3-state Potts model on the Shastry–Sutherland lattice, with J₁, J₂, J₅ and J₆

The infinite Shastry–Sutherland lattice has sites (1,−2), (−2,−1), (2,1), (−1,2), repeated with periods (6,0) and (0,6), with metric R² = x² + y². Each site has one of 3 colours s, and H = Σ J δ(sᵢ, sⱼ), counting each pair once, with couplings labelled by symmetry class.

class | R² | example | pairs per site
1 | 8 | (4,−1) to (2,1) | 1/2
2 | 10 | (2,1) to (−1,2) | 2
5 | 34 | (1,−2) to (−4,1) | 2
6 | 36 | (−4,1) to (2,1) | 2

Bound the ground-state energy per site, E₀, for (J₁, J₂, J₅, J₆) = (6, −2, 2, −1), (3, −1, −2, 2), (3, 3, 2, 1), (3, 2, −1, 3), (4, 1, −2, 1) and (5, −1, 2, 3).

With spatial averages P = ⟨δ(sᵢ, sⱼ)⟩, the energy per site is E = (1/2)J₁P₁ + 2J₂P₂ + 2J₅P₅ + 2J₆P₆. An inequality that holds in every state of a small cluster can be averaged over all the cluster's symmetry images. That makes it a linear constraint on these moments in any configuration, periodic or not. Below, a, b, c, … are the values on a cluster's sites, in order, and brackets give the classes of their pairs. Each step adds a constraint that the last optimum violates, and minimizes E again. The steps were picked from a wider search, with the final certificate known.

For (6, −2, 2, −1), E = 3P₁ − 4P₂ + 4P₅ − 2P₆. Term by term, E ≥ −6 at the moments (P₁, P₂, P₅, P₆) = (0, 1, 0, 1).
On the triangle a (−4,1), b (2,1), c (1,4) [bc in class 2; ac in 5; ab in 6], weights 1, −1, 1 give ⟨Σ N²⟩ = 3 − 2P₂ + 2P₅ − 2P₆ ≥ 1, or L₁ = 1 − P₂ + P₅ − P₆ ≥ 0. Here N is the total weight of the sites of one colour, and 3 integers with a given sum have the least Σ N² when as equal as possible. It was −1 at the last optimum; now linear programming gives E ≥ −4 at (0, 1, 0, 0).
On the triangle a (2,1), b (−1,2), c (1,4) [bc in 1; ab, ac in 2], weights −1, 1, 1 give ⟨Σ N²⟩ = 3 + 2P₁ − 4P₂ ≥ 1, or L₂ = 1 + P₁ − 2P₂ ≥ 0. It was −1; now E ≥ −3 at (0, 1/2, 0, 1/2).
The certificate is E + 3 = 2L₁ + L₂ + 2P₁ + 2P₅, in which no term is negative. From above, a search of periodic cells suggests colour 1 where y ≡ 1, 2 mod 9; colour 2 for 7, 8; otherwise colour 3 (12-site cell). Per cell 0 of 6, 12 of 24, 0 of 24 and 12 of 24 pairs are alike, which matches the optimum, so E₀ = −3.
Relative to the ordering energy (a uniformly random configuration’s energy minus this one’s), 1/3 + 3 = 10/3, the gap went 90%, 30%, 0, and dropping one constraint reopens it to 30% (L₁) or 30% (L₂). For general couplings the multipliers are −2J₆ on L₁, J₆ − J₂ on L₂, (J₁ + 2J₂ − 2J₆)/2 on P₁ and 2J₅ + 2J₆ on P₅. Varying J₅ alone, the proof holds for J₅ ≥ 1. Below 1 the structure is beaten by colour 1 where y ≡ 1 mod 3; otherwise colour 2 (4-site cell), with moments (0, 1/2, 1/2, 1).

For (3, −1, −2, 2), E = (3/2)P₁ − 2P₂ − 4P₅ + 4P₆. With L₁ and L₂, E ≥ −5 at (0, 1/2, 1, 0).
On (1,−2), (−4,1), (1,4) [ab, bc in 5; ac in 6], weights 1, −1, 1 give ⟨Σ N²⟩ = 3 − 4P₅ + 2P₆ ≥ 1, or L₃ = 1 − 2P₅ + P₆ ≥ 0. It was −1; now E ≥ −3 at (0, 1/2, 1/2, 0).
The certificate is E + 3 = L₂ + 2L₃ + (1/2)P₁ + 2P₆. Take colour 1 where 3x − y ≡ 1, 11 mod 12; otherwise colour 2 (8-site cell). Per cell 0 of 4, 8 of 16, 8 of 16 and 0 of 16 pairs are alike, which matches the optimum, so E₀ = −3.
Relative to the ordering energy, −1/6 + 3 = 17/6, the gap went 71%, 0, and dropping one constraint reopens it to 35% (L₂) or 71% (L₃). As P₅ = 1/2 − (1/2)L₃ + (1/2)P₆, any configuration within ε of E₀ has 1/2 − (1/4)ε ≤ P₅ ≤ 1/2 + (1/4)ε.

For (3, 3, 2, 1), E = (3/2)P₁ + 6P₂ + 4P₅ + 2P₆. With L₁ to L₃, E ≥ 0 at (0, 0, 0, 0).
On a (1,−2), b (−4,1), c (2,1), d (1,4) [ac, cd in 2; ab, bd in 5; ad, bc in 6], unit weights give ⟨Σ N²⟩ = 4 + 4P₂ + 4P₅ + 4P₆ ≥ 4+1+1, or L₄ = −1 + 2P₂ + 2P₅ + 2P₆ ≥ 0. It was −1; now E ≥ 1 at (0, 0, 0, 1/2).
On a (4,−1), b (2,1), c (−1,2), d (1,4) [ab, cd in 1; bc, bd in 2; ac, ad in 5], unit weights give ⟨Σ N²⟩ = 4 + 4P₁ + 4P₂ + 4P₅ ≥ 4+1+1, or L₅ = −1 + 2P₁ + 2P₂ + 2P₅ ≥ 0. It was −1; now E ≥ 7/4 at (1/2, 0, 0, 1/2).
The certificate is E − 7/4 = L₄ + (3/4)L₅ + (5/2)P₂ + (1/2)P₅. Take colour 1 where x + y ≡ 1, 11 mod 12; colour 2 for 5, 7; otherwise colour 3 (8-site cell). Per cell 2 of 4, 0 of 16, 0 of 16 and 8 of 16 pairs are alike, which matches the optimum, so E₀ = 7/4.
Relative to the ordering energy, 9/2 − 7/4 = 11/4, the gap went 64%, 27%, 0, and dropping one constraint reopens it to 36% (L₄) or 27% (L₅). For general couplings the multipliers are J₆ on L₄, J₁/4 on L₅, (4J₂ − J₁ − 4J₆)/2 on P₂ and (4J₅ − J₁ − 4J₆)/2 on P₅. Varying J₅ alone, the proof holds for J₅ ≥ 7/4.

For (3, 2, −1, 3), E = (3/2)P₁ + 4P₂ − 2P₅ + 6P₆. With L₁ to L₅, E ≥ −1 at (0, 0, 1/2, 0).
On a (−4,1), b (2,1), c (−1,2), d (1,4) [cd in 1; ac, bc, bd in 2; ad in 5; ab in 6], unit weights give ⟨Σ N²⟩ = 4 + 2P₁ + 6P₂ + 2P₅ + 2P₆ ≥ 4+1+1, or L₆ = −1 + P₁ + 3P₂ + P₅ + P₆ ≥ 0. It was −1/2; now E ≥ −1/3 at (0, 1/6, 1/2, 0).
On a (−1,−4), b (5,−4), c (4,−1), d (2,1), e (−1,2), f (5,2), with [ab] for δ(a, b), add these lines, whose means follow the arrows:
  2[cd] → 2P₁
  [bc] + [cf] + [de] + [df] → 4P₂
  −([ac] + [ad]) → −2P₅
  [ab] + [ae] + [bf] + [ef] → 4P₆
Over 3⁶ states the least sum is 0, so L₇ = P₁ + 2P₂ − P₅ + 2P₆ ≥ 0. It was −1/6; now E ≥ −1/4 at (1/2, 0, 1/2, 0).
The certificate is E + 1/4 = (5/4)L₃ + L₆ + (1/2)L₇ + (11/4)P₆. Take colour 1 where x − y ≡ 0, 1, 8 mod 9; colour 2 for 2, 3, 4; otherwise colour 3 (12-site cell). Per cell 3 of 6, 0 of 24, 12 of 24 and 0 of 24 pairs are alike, which matches the optimum, so E₀ = −1/4.
Relative to the ordering energy, 19/6 + 1/4 = 41/12, the gap went 22%, 2.4%, 0, and dropping one constraint reopens it to 7.3% (L₃) or 2.4% (L₇). Dropping just L₆ costs nothing. The simpler choice of colour 1 at (1,−2), (−1,2); colour 2 at (−2,−1), (2,1); otherwise colour 3, with periods (6,6), (6,−6) (8-site cell) has moments (0, 1/4, 1/4, 0), so the certificate's nonzero terms are L₃ = 1/2 and L₇ = 1/4, and it lies (5/4)·(1/2) + (1/2)·(1/4) = 3/4 above the lower bound.

For (4, 1, −2, 1), E = 2P₁ + 2P₂ − 4P₅ + 2P₆. With L₁ to L₇, E ≥ −2 at (0, 0, 1, 1).
On (4,−1), (−1,2), (1,4) [bc in 1; ab, ac in 5], weights −1, 1, 1 give ⟨Σ N²⟩ = 3 + 2P₁ − 4P₅ ≥ 1, or L₈ = 1 + P₁ − 2P₅ ≥ 0. It was −1; now E ≥ −8/5 at (1/5, 0, 3/5, 1/5).
On a (−1,−4), b (5,−4), c (1,−2), d (7,−2), e (4,−1), f (2,1), g (−1,2), k (5,2), l (1,4), m (7,4), add:
  2([bd] + [gl]) → 4P₁
  [be] + [ce] + [cf] + [de] + [ek] + [fg] + [fk] + [fl] → 8P₂
  −([ae] + [af] + [em] + [fm]) − 2([bf] + [df] + [eg] + [el]) → −12P₅
  [ab] + [ag] + [bk] + [cd] + [cl] + [dm] + [gk] + [lm] → 8P₆
Over 3¹⁰ states the least sum is −4, so L₉ = 1 + P₁ + 2P₂ − 3P₅ + 2P₆ ≥ 0. It was −1/5; now E ≥ −3/2 at (0, 1/8, 1/2, 1/8).
The certificate is E + 3/2 = (1/2)L₇ + L₈ + (1/2)L₉. Take colour 1 where x + 2y ≡ 0, 2, 7 mod 9; colour 2 for 1, 3, 5; otherwise colour 3 (12-site cell). Per cell 0 of 6, 6 of 24, 12 of 24 and 0 of 24 pairs are alike, and the moments are (0, 1/4, 1/2, 0), so E₀ = −3/2.
Relative to the ordering energy, 2/3 + 3/2 = 13/6, the gap went 23%, 4.6%, 0, and dropping one constraint reopens it to 23% (L₈) or 4.6% (L₉). Dropping just L₇ costs nothing. The simpler choice of colour 1 where 3x − y ≡ 1, 11 mod 12; otherwise colour 2 (8-site cell) has moments (0, 1/2, 1/2, 0), so the certificate's nonzero terms are L₇ = 1/2 and L₉ = 1/2, and it lies (1/2)·(1/2) + (1/2)·(1/2) = 1/2 above the lower bound.

For (5, −1, 2, 3), E = (5/2)P₁ − 2P₂ + 4P₅ + 6P₆. With L₁ to L₉, E ≥ −1 at (0, 1/2, 0, 0).
On a (1,−2), b (−2,−1), c (−4,1), d (1,4) [bc in 1; ab in 2; ac, bd, cd in 5; ad in 6], unit weights give ⟨Σ N²⟩ = 4 + 2P₁ + 2P₂ + 6P₅ + 2P₆ ≥ 4+1+1, or L₁₀ = −1 + P₁ + P₂ + 3P₅ + P₆ ≥ 0. It was −1/2; now E ≥ −1/2 at (1/3, 2/3, 0, 0).
On (1,−2), (2,1), (1,4) [ab, bc in 2; ac in 6], weights 1, −1, 1 give ⟨Σ N²⟩ = 3 − 4P₂ + 2P₆ ≥ 1, or L₁₁ = 1 − 2P₂ + P₆ ≥ 0. It was −1/3; now E ≥ −1/3 at (0, 1/2, 1/6, 0).
On the sites of L₇, add:
  2[cd] → 2P₁
  −([cf] + [df]) → −2P₂
  [ac] + [ad] + [bd] + [ce] → 4P₅
  [ab] + [ae] + [bf] + [ef] → 4P₆
Over 3⁶ states the least sum is 0, so L₁₂ = P₁ − P₂ + 2P₅ + 2P₆ ≥ 0. It was −1/6; now E ≥ 0 at (0, 1/2, 1/4, 0).
The certificate is E = 2L₁₂ + (1/2)P₁ + 2P₆. Take colour 1 where 2x + y ≡ 0, 4, 5 mod 9; colour 2 for 3, 7, 8; otherwise colour 3 (12-site cell). Per cell 0 of 6, 12 of 24, 6 of 24 and 0 of 24 pairs are alike, which matches the optimum, so E₀ = 0.
Relative to the ordering energy, 7/2, the gap went 29%, 14%, 9.5%, 0, and dropping one constraint reopens it to 9.5% (L₁₂). For general couplings the multipliers are (−2J₂ − J₅)/2 on L₂, J₅ on L₁₂, (J₁ + 2J₂ − J₅)/2 on P₁ and 2J₆ − 2J₅ on P₆. Varying J₆ alone, the proof holds for J₆ ≥ 2.

The searches whose results were kept took 0.3 s.